A sum of squares for an Anderson impurity model on a sawtooth ring of three triangles

The operator cᵢσ removes an electron of spin σ, with nᵢσ = c†ᵢσcᵢσ and nᵢ = nᵢ↑ + nᵢ↓. Summing over both spins, over all sites and over the bonds 1–2, 1–3, 1–5, 1–6, 2–3, 3–4, 3–5, 4–5, 5–6, H = −Σ t(c†ᵢσcⱼσ + h.c.) + Σ U nᵢ↑nᵢ↓ + Σ ε nᵢ. There are N particles. Enclose the lowest eigenvalue E₀ for
  t = 1; U = 4 on site 1 and 0 elsewhere; ε = −4 on site 1 and 0 elsewhere; N = 5

Bounds are rounded outwards (lower ones down, upper ones up). Percentages come from the rounded numbers as printed.

The aim is to write the energy as a constant plus squares A†A, whose means cannot be negative. H is unchanged by complex conjugation, ↑ ↔ ↓ and the site permutation (2 6)(3 5). Average the ground state over the group that these generate, and write ≃ between operators that then have equal means. Then H ≃ −8n₁↑ − 8c†₁↑c₂↑ − 8c†₁↑c₃↑ − 8c†₂↑c₃↑ − 8c†₃↑c₄↑ − 4c†₃↑c₅↑ + 4n₁↑n₁↓. Take
  A₁ = 6c₁↑ − 8c₂↑ + 6c₄↑ − 8c₅↑ − 5c₆↑ + 5n₁↓c₁↑
    A₁†A₁ = 36n₁↑ + 64n₂↑ + 36n₄↑ + 64n₅↑ + 25n₆↑ + 85n₁↑n₁↓ − (48c†₁↑c₂↑ − 36c†₁↑c₄↑ + 48c†₁↑c₅↑ + 30c†₁↑c₆↑ + 48c†₂↑c₄↑ − 64c†₂↑c₅↑ − 40c†₂↑c₆↑ + 48c†₄↑c₅↑ + 30c†₄↑c₆↑ − 40c†₅↑c₆↑ + 40n₁↓c†₁↑c₂↑ − 30n₁↓c†₁↑c₄↑ + 40n₁↓c†₁↑c₅↑ + 25n₁↓c†₁↑c₆↑ + h.c.) ≃ 36n₁↑ + 89n₂↑ + 64n₃↑ + 36n₄↑ − 156c†₁↑c₂↑ − 96c†₁↑c₃↑ + 72c†₁↑c₄↑ + 80c†₂↑c₃↑ − 156c†₂↑c₄↑ + 128c†₂↑c₅↑ + 80c†₂↑c₆↑ − 96c†₃↑c₄↑ + 85n₁↑n₁↓ − 130n₁↑c†₁↓c₂↓ − 80n₁↑c†₁↓c₃↓ + 60n₁↑c†₁↓c₄↓
  A₂ = c₃↑ + 3c₄↑ − 5c₅↑ + 4c₆↑
    A₂†A₂ = n₃↑ + 9n₄↑ + 25n₅↑ + 16n₆↑ + (3c†₃↑c₄↑ − 5c†₃↑c₅↑ + 4c†₃↑c₆↑ − 15c†₄↑c₅↑ + 12c†₄↑c₆↑ − 20c†₅↑c₆↑ + h.c.) ≃ 16n₂↑ + 26n₃↑ + 9n₄↑ − 40c†₂↑c₃↑ + 24c†₂↑c₄↑ + 8c†₂↑c₅↑ − 24c†₃↑c₄↑ − 10c†₃↑c₅↑
  A₃ = 7c†₁↑ − 2c†₄↑ + 2c†₆↑ − 7n₁↓c†₁↑
    A₃†A₃ = 57 − 49n₁↑ − 49n₁↓ − 4n₄↑ − 4n₆↑ + 49n₁↑n₁↓ + (14c†₁↑c₄↑ − 14c†₁↑c₆↑ + 4c†₄↑c₆↑ − 14n₁↓c†₁↑c₄↑ + 14n₁↓c†₁↑c₆↑ + h.c.) ≃ 57 − 98n₁↑ − 4n₂↑ − 4n₄↑ − 28c†₁↑c₂↑ + 28c†₁↑c₄↑ + 8c†₂↑c₄↑ + 49n₁↑n₁↓ + 28n₁↑c†₁↓c₂↓ − 28n₁↑c†₁↓c₄↓
  A₄ = 13c†₁↑ + 6c†₂↑ + 9c†₃↑ + 6c†₄↑ + 9c†₅↑ + 6c†₆↑ − 2n₁↓c†₁↑
    A₄†A₄ = 439 − 169n₁↑ − 48n₁↓ − 36n₂↑ − 81n₃↑ − 36n₄↑ − 81n₅↑ − 36n₆↑ + 48n₁↑n₁↓ − (78c†₁↑c₂↑ + 117c†₁↑c₃↑ + 78c†₁↑c₄↑ + 117c†₁↑c₅↑ + 78c†₁↑c₆↑ + 54c†₂↑c₃↑ + 36c†₂↑c₄↑ + 54c†₂↑c₅↑ + 36c†₂↑c₆↑ + 54c†₃↑c₄↑ + 81c†₃↑c₅↑ + 54c†₃↑c₆↑ + 54c†₄↑c₅↑ + 36c†₄↑c₆↑ + 54c†₅↑c₆↑ − 12n₁↓c†₁↑c₂↑ − 18n₁↓c†₁↑c₃↑ − 12n₁↓c†₁↑c₄↑ − 18n₁↓c†₁↑c₅↑ − 12n₁↓c†₁↑c₆↑ + h.c.) ≃ 439 − 217n₁↑ − 72n₂↑ − 162n₃↑ − 36n₄↑ − 312c†₁↑c₂↑ − 468c†₁↑c₃↑ − 156c†₁↑c₄↑ − 216c†₂↑c₃↑ − 144c†₂↑c₄↑ − 216c†₂↑c₅↑ − 72c†₂↑c₆↑ − 216c†₃↑c₄↑ − 162c†₃↑c₅↑ + 48n₁↑n₁↓ + 48n₁↑c†₁↓c₂↓ + 72n₁↑c†₁↓c₃↓ + 24n₁↑c†₁↓c₄↓
  (Σn − 5) ≃ −5 + 2n₁↑ + 4n₂↑ + 4n₃↑ + 2n₄↑, whose mean is 0
Let W = A₁†A₁ + 11A₂†A₂ + 3A₃†A₃ + A₄†A₄ − 47(Σn − 5), and compare it with the energy term by term:
operator | coefficient in W | in 72H
c†₁↑c₂↑ | −156 + 3·(−28) − 312 = −552 | −576
c†₁↑c₃↑ | −96 − 468 = −564 | −576
c†₂↑c₃↑ | 80 + 11·(−40) − 216 = −576 | −576
c†₃↑c₄↑ | −96 + 11·(−24) − 216 = −576 | −576
c†₃↑c₅↑ | 11·(−10) − 162 = −272 | −288
n₁↑n₁↓ | 85 + 3·49 + 48 = 280 | 288
n₁↑ | 36 + 3·(−98) − 217 − 47·2 = −569 | −576
c†₁↑c₄↑ | 72 + 3·28 − 156 = 0 | 0
n₂↑ | 89 + 11·16 + 3·(−4) − 72 − 47·4 = −7 | 0
c†₂↑c₄↑ | −156 + 11·24 + 3·8 − 144 = −12 | 0
c†₂↑c₅↑ | 128 + 11·8 − 216 = 0 | 0
c†₂↑c₆↑ | 80 − 72 = 8 | 0
n₁↑c†₁↓c₂↓ | −130 + 3·28 + 48 = 2 | 0
n₄↑ | 36 + 11·9 + 3·(−4) − 36 − 47·2 = −7 | 0
n₁↑c†₁↓c₄↓ | 60 + 3·(−28) + 24 = 0 | 0
n₃↑ | 64 + 11·26 − 162 − 47·4 = 0 | 0
n₁↑c†₁↓c₃↓ | −80 + 72 = −8 | 0
1 | 3·57 + 439 − 47·(−5) = 845 | 0
So 72H ≃ W − 845 − 7n₁↑ + 7n₂↑ + 7n₄↑ − 24c†₁↑c₂↑ − 12c†₁↑c₃↑ + 12c†₂↑c₄↑ − 8c†₂↑c₆↑ − 16c†₃↑c₅↑ + 8n₁↑n₁↓ − 2n₁↑c†₁↓c₂↓ + 8n₁↑c†₁↓c₃↓. As ⟨W⟩ ≥ 0 and products of n's have means in [0, 1] and the other terms in [−½, ½], E₀ ≥ (−845 − 7 − 12 − 6 − 6 − 4 − 8 − 1 − 4)/72 = −893/72 ≥ −12.4028.

For an upper bound, take the product (unnormalized; a ket lists its sites' occupations 0, ↑, ↓ or 2, and its own creation operators stand in the order of those sites, ↑ before ↓):
  5|2↑0⟩ − 5|20↑⟩ − 3|↑20⟩ − 3|↑↑↓⟩ − 3|↑↓↑⟩ + 3|↑02⟩ + 6|↓↑↑⟩ − 2|02↑⟩ + 2|0↑2⟩ on sites 1, 2 and 6, with ⟨c†₁↑c₂↑⟩ = ⟨c†₁↓c₂↓⟩ = ⟨c†₁↑c₆↑⟩ = ⟨c†₁↓c₆↓⟩ = 21/65, ⟨n₁↑n₁↓⟩ = 5/13, ⟨n₁↑⟩ = ⟨n₁↓⟩ = 43/65
  |200⟩ + |↑↓0⟩ + |↑0↓⟩ − |↓↑0⟩ − |↓0↑⟩ + |020⟩ + |0↑↓⟩ − |0↓↑⟩ + |002⟩ on sites 3, 4 and 5, with ⟨c†₃↑c₄↑⟩ = ⟨c†₃↓c₄↓⟩ = ⟨c†₃↑c₅↑⟩ = ⟨c†₃↓c₅↓⟩ = ⟨c†₄↑c₅↑⟩ = ⟨c†₄↓c₅↓⟩ = 1/3
The blocks are created one after another. Between two of them, hopping has mean 0, and densities are independent. This gives −8·(21/65) − 12·(1/3) = −428/65 from the hopping, 4·(5/13) = 20/13 from the interaction and −8·(43/65) = −344/65 from the site terms. So ⟨H⟩ = −672/65 ≤ −10.3384.

Hence −12.4028 ≤ E₀ ≤ −10.3384, a gap of 31% of the energy that the trial state gains by hopping (6.585). Numerically (uncertified) E₀ ≈ −11.6513, so the upper bound has 64% of the slack.